Quantum bond vibrations in a C₁₅H₁₁⁻ skeleton with one five-membered ring, one six-membered ring and one eight-membered ring

In a Su–Schrieffer–Heeger model without Coulomb terms, 16 π electrons in all, each of spin ½, move on 15 carbon atoms, bonded along 1–2–3–4–5–6–7–8–1, 3–15–14–13–4, 5–12–11–10–9–6. The one-electron matrix h has −t on each of the 17 bonds, and each t is the coordinate of its own untruncated oscillator, with the potential (t − 1)²/κ and the quantum ω. In units of an unstrained bond's hopping, κ = 0.6 and ω = 0.2. Enclose the ground energy E, counted from the free oscillators' zero-point energy.

Bounds are rounded outwards (lower ones down, upper ones up), and both terms of a bond's energy are rounded so as to lower it. The tables' gaps come from the printed numbers.

At t = 1, det(x + h) = x¹⁵ − 17x¹³ + 113x¹¹ − 2x¹⁰ − 377x⁹ + 20x⁸ + 671x⁷ − 68x⁶ − 619x⁵ + 94x⁴ + 257x³ − 48x² − 30x + 4. The occupied Hückel levels are −2.418, −2.013, −1.691, −1.300, −1.154, −0.867, −0.544, −0.125, which before rounding give −20.228. A Lewis structure that doubles 2–3, 4–13, 5–12, 6–9, 7–8, 10–11, 14–15, at t = 1.6, gives E ≤ −7·2.6 = −18.2.

At any geometry the electrons' energy is at least −tr|X| + μ, with X = h − μ, and tr|X| ≤ tr(A + XA⁻¹X)/2 for every matrix A > 0. That is quadratic in the t's, so H lies above a set of softened harmonic oscillators. For μ = 0 and a diagonal A, each atom adds −A/2. A bond gains −ct², with c the mean of 1/A on its two atoms, and its ground energy is −c/(1 − κc) + (ω/2)(√(1 − κc) − 1).
A = 2.1, as in McClelland's bound, gives E ≥ −15·1.05 − 17(0.6667 + 0.0155) = −27.3474. Better, take A = 2 on the eleven atoms with two bonds and 2.4 on the four atoms with three bonds:
eight bonds of type 2–2: c = 1/2, 1 − κc = 7/10, energy −0.7143 − 0.0164
six bonds of type 2–3: c = 11/24, 1 − κc = 29/40, energy −0.6322 − 0.0149
three bonds of type 3–3: c = 5/12, 1 − κc = 3/4, energy −0.5556 − 0.0134
So E ≥ −(11·2 + 4·2.4)/2 − 8·0.7307 − 6·0.6471 − 3·0.569 = −27.2352.

From above, relaxing the bonds to t = 1 + κp, with p the bond order, moves the levels to −3.23, −2.75, −2.33, −1.76, −1.57, −1.18, −0.77, −0.32, at an elastic cost of 3.813. From the unrounded levels, that determinant gives E ≤ −24.005, and mixing in states with one phonon and one electron–hole pair gives E ≤ −24.098 (40 ms). The unrounded levels' HOMO–LUMO gap goes from 0.512 to 0.996. The tables give upper minus lower bound relative to the upper bound's gain over Hückel, here 3.870. The choice A = |X|, with μ at the Fermi level, makes the inequality exact at one geometry. At the relaxed one its diagonal is 1.78, 1.74, 2.07, 2.04, 2.07, 2.10, 1.73, 1.79, 1.80, 1.85, 1.84, 1.82, 1.78, 1.83, 1.77. The first two rows are worked above, and each later bound is a separate certificate with a full matrix A.
A | E ≥ | gap
a number | −27.3474 | 84%
by number of bonds | −27.2352 | 81%
|X| with every t ≈ 1.36 | −25.349 | 32%
|X| at the relaxed geometry | −24.448 | 9.0%
optimized (40 ms) | −24.432 | 8.6%

At the relaxed geometry the comparison potential touches the true one and is convex, so for classical nuclei that geometry is the global minimum (to 10⁻⁶ in energy). The optimized A leaves frequencies of 0.59 to 0.87 times ω. Against the determinant it loses 0.427, 3.1% of that in the potential's minimum and 96.9% in zero-point energy, while the phonon admixture gains 0.093. Uncertified:
bonds | Hückel p | relaxed t | mean t in the lower bound
1–2 | 0.78 | 1.50 | 1.47
1–8 | 0.49 | 1.24 | 1.27
2–3 | 0.45 | 1.23 | 1.25
3–4 | 0.53 | 1.33 | 1.31
3–15 | 0.59 | 1.36 | 1.35
4–5 | 0.37 | 1.20 | 1.21
4–13, 13–14 | 0.63 | 1.38 | 1.37
5–6 | 0.55 | 1.34 | 1.33
5–12 | 0.64 | 1.39 | 1.38
6–7 | 0.42 | 1.21 | 1.24
6–9 | 0.62 | 1.39 | 1.37
7–8 | 0.79 | 1.51 | 1.48
9–10, 11–12 | 0.65 | 1.39 | 1.39
10–11 | 0.67 | 1.40 | 1.39
14–15 | 0.66 | 1.40 | 1.39

one change | range of relaxed t | E ≥, relaxed A | E ≥, optimized A | E ≤ | gap
ω = 0.03 | as above | −24.072 | −24.072 | −24.020 | 1.4%
ω = 0.3 | as above | −24.668 | −24.636 | −24.138 | 13%
ω = 0.5 | as above | −25.110 | −25.028 | −24.210 | 21%
ω = 1 | as above | −26.214 | −25.938 | −24.353 | 38%
κ = 0.1 | 1.04 to 1.08 | −20.946 | −20.945 | −20.873 | 11%
κ = 0.2 | 1.07 to 1.16 | −21.656 | −21.652 | −21.517 | 10%
κ = 0.3 | 1.10 to 1.25 | −22.361 | −22.353 | −22.162 | 9.9%
κ = 1.2 | 1.36 to 2.07 | −28.564 | −28.538 | −27.991 | 7.0%
κ = 1.5 | 1.43 to 2.37 | −30.615 | −30.582 | −29.950 | 6.5%